Barta and Temple with polynomials for a linear-plus-quadratic potential in a ball

(a) A particle in the unit ball, with ψ = 0 on the boundary, has H = −∇² + V with V = 8r − 30r² (ħ²/2m = 1). E₀ is its lowest energy. Enclose E₀.
(b) As in (a), with V = 12r − 30r².
(c) As in (a), with V = 30r − 30r².

Bounds are rounded outwards (lower ones down, upper ones up), the second level without V is rounded down, and energy variances are rounded up. Gaps and percentages come from the rounded numbers as printed.

(a) The ground state has no node, so work among radial states. Here ∇²ψ = ψ″ + 2ψ′/r, with weight r².

If ψ > 0 inside, Barta's inequality gives E₀ ≥ inf U, where U = Hψ/ψ.

For ψ = (1 − r)(1 + r) = 1 − r², Hψ = 6 + 8r − 30r² − 8r³ + 30r⁴, and
  (1 − r)(1 + r)(U − 5/2) = 7/2 + 8r − 55r²/2 − 8r³ + 30r⁴ = (r − 7/10)²(7/5 + 34r + 30r²) + 4(r − 67/80)² + 67/8000 ≥ 0
so E₀ ≥ 5/2 = 2.5.

Without V the second level of this sector is 4π² > 39. As
  V + 22 = 22 + 8r − 30r² = (1 − r)(22 + 30r) ≥ 0
H's second level is E₁ ≥ 39 − 22 = 17 = ρ. If E₁ ≥ ρ, then (H − E₀)(H − ρ) ≥ 0, so a state of mean energy η < ρ and variance σ² gives Temple's bounds η − σ²/(ρ − η) ≤ E₀ ≤ η.

For ψ = 1 + r − 3r² + r³, (H − 5)ψ = −2/r + 13 − 9r − 7r² − 59r³ + 98r⁴ − 30r⁵. Averaging over the normalized measure, ⟨rⁿ⟩ = 3/(n + 3). Then
  ‖ψ‖² = ⟨1 + 2r − 5r² − 4r³ + 11r⁴ − 6r⁵ + r⁶⟩ = 1 + 3/2 − 3 − 2 + 33/7 − 9/4 + 1/3 = 25/84
  (ψ, (H − 5)ψ) = ⟨−2/r + 11 + 10r − 57r² − 26r³ + 51r⁴ + 238r⁵ − 383r⁶ + 188r⁷ − 30r⁸⟩ = −3 + 11 + 15/2 − 171/5 − 13 + 153/7 + 357/4 − 383/3 + 282/5 − 90/11 = −191/4620
  ‖(H − 5)ψ‖² = ⟨4/r² − 52/r + 205 − 206r + 135r² − 1800r³ + 3779r⁴ − 1718r⁵ + 2649r⁶ − 11144r⁷ + 13144r⁸ − 5880r⁹ + 900r¹⁰⟩ = 12 − 78 + 205 − 309/2 + 81 − 900 + 11337/7 − 2577/4 + 883 − 16716/5 + 39432/11 − 1470 + 2700/13 = 60881/20020
so η = 5 + (−191/4620)/(25/84) = 6684/1375 and σ² = (60881/20020)/(25/84) − (191/1375)² < 10.2. Thus E₀ ≥ 6684/1375 − 10.2/(17 − 6684/1375) > 4.020.

So 4.020 ≤ E₀ ≤ 4.862, a gap of 8.0% of the kinetic energy (10.5). Numerically (uncertified) E₀ ≈ 4.8076. On the same scale the lower bounds 2.500 and 4.020 miss it by 22% and 7.5%, and the upper by 0.52%.

(b) For ψ = (1 − r)(1 + r) = 1 − r², Hψ = 6 + 12r − 30r² − 12r³ + 30r⁴, and
  (1 − r)(1 + r)(U − 21/4) = 3/4 + 12r − 99r²/4 − 12r³ + 30r⁴ = r(r − 7/10)²(30 + 30r) + (51/20)(r − 9/17)² + 3/85 ≥ 0
so E₀ ≥ 21/4 = 5.25.

As
  V + 18 = 18 + 12r − 30r² = (1 − r)(18 + 30r) ≥ 0
H's second level is E₁ ≥ 39 − 18 = 21 = ρ.

For ψ = 1 + r − 3r² + r³, (H − 7)ψ = −2/r + 11 − 7r + 3r² − 73r³ + 102r⁴ − 30r⁵. Averaging over the normalized measure, ⟨rⁿ⟩ = 3/(n + 3). Then
  ‖ψ‖² = ⟨1 + 2r − 5r² − 4r³ + 11r⁴ − 6r⁵ + r⁶⟩ = 1 + 3/2 − 3 − 2 + 33/7 − 9/4 + 1/3 = 25/84
  (ψ, (H − 7)ψ) = ⟨−2/r + 9 + 10r − 39r² − 38r³ + 13r⁴ + 294r⁵ − 409r⁶ + 192r⁷ − 30r⁸⟩ = −3 + 9 + 15/2 − 117/5 − 19 + 39/7 + 441/4 − 409/3 + 288/5 − 90/11 = 29/4620
  ‖(H − 7)ψ‖² = ⟨4/r² − 44/r + 149 − 166r + 407r² − 2056r³ + 3395r⁴ − 2526r⁵ + 6361r⁶ − 15072r⁷ + 14784r⁸ − 6120r⁹ + 900r¹⁰⟩ = 12 − 66 + 149 − 249/2 + 1221/5 − 1028 + 1455 − 3789/4 + 6361/3 − 22608/5 + 4032 − 1530 + 2700/13 = 2243/780
so η = 7 + (29/4620)/(25/84) = 9654/1375 and σ² = (2243/780)/(25/84) − (29/1375)² < 9.67. Thus E₀ ≥ 9654/1375 − 9.67/(21 − 9654/1375) > 6.329.

So 6.329 ≤ E₀ ≤ 7.022, a gap of 6.7% of the kinetic energy (10.3). Numerically (uncertified) E₀ ≈ 6.9929. On the same scale the lower bounds 5.250 and 6.329 miss it by 17% and 6.4%, and the upper by 0.28%.

(c) For ψ = (1 − r)(1 + r/10) = 1 − 9r/10 − r²/10, Hψ = 9/(5r) + 3/5 + 30r − 57r² + 24r³ + 3r⁴, and
  r(1 − r)(10 + r)(U − 46/3) = 18 − 442r/3 + 438r² − 1664r³/3 + 240r⁴ + 30r⁵ = (r − 1/3)²[(r − 2/3)²(298 + 30r) + 2(r − 1/6)² + 1/9] + (361/18)(r − 23/57)² ≥ 0
so E₀ ≥ 46/3 > 15.333.

For ψ = (1 − r)(1 + r/2 − r²/2) = 1 − r/2 − r² + r³/2, Hψ = 1/r + 6 + 24r − 45r² − 15r³ + 45r⁴ − 15r⁵, and
  r(2 − r)(1 − r)(1 + r)(U − 255/16) = 2 − 159r/8 + 1023r²/16 − 465r³/8 − 735r⁴/16 + 90r⁵ − 30r⁶ = (r − 3/4)²[(r − 1/4)²[30r(1 − r) + 885/16] + 105/1328] + (9/83)(r − 61/192)² ≥ 0
so E₀ ≥ 255/16 > 15.937.

As
  V = 30r − 30r² = 30r(1 − r) ≥ 0
H's second level is E₁ ≥ 39 = ρ.

For ψ = 1 − 2r² + r³, (H − 16)ψ = −4 + 18r + 2r² − 76r³ + 90r⁴ − 30r⁵. Averaging over the normalized measure, ⟨rⁿ⟩ = 3/(n + 3). Then
  ‖ψ‖² = ⟨1 − 4r² + 2r³ + 4r⁴ − 4r⁵ + r⁶⟩ = 1 − 12/5 + 1 + 12/7 − 3/2 + 1/3 = 31/210
  (ψ, (H − 16)ψ) = ⟨−4 + 18r + 10r² − 116r³ + 104r⁴ + 124r⁵ − 256r⁶ + 150r⁷ − 30r⁸⟩ = −4 + 27/2 + 6 − 58 + 312/7 + 93/2 − 256/3 + 45 − 90/11 = 13/231
  ‖(H − 16)ψ‖² = ⟨16 − 144r + 308r² + 680r³ − 3452r⁴ + 3176r⁵ + 5056r⁶ − 13800r⁷ + 12660r⁸ − 5400r⁹ + 900r¹⁰⟩ = 16 − 108 + 924/5 + 340 − 10356/7 + 1191 + 5056/3 − 4140 + 37980/11 − 1350 + 2700/13 = 1867/15015
so η = 16 + (13/231)/(31/210) = 5586/341 and σ² = (1867/15015)/(31/210) − (130/341)² < 0.697. Thus E₀ ≥ 5586/341 − 0.697/(39 − 5586/341) > 16.350.

So 16.350 ≤ E₀ ≤ 16.382, a gap of 0.32% of the kinetic energy (9.89). Numerically (uncertified) E₀ ≈ 16.3724. On the same scale the lower bounds 15.333, 15.937 and 16.350 miss it by 11%, 4.4% and 0.23%, and the upper by 0.097%.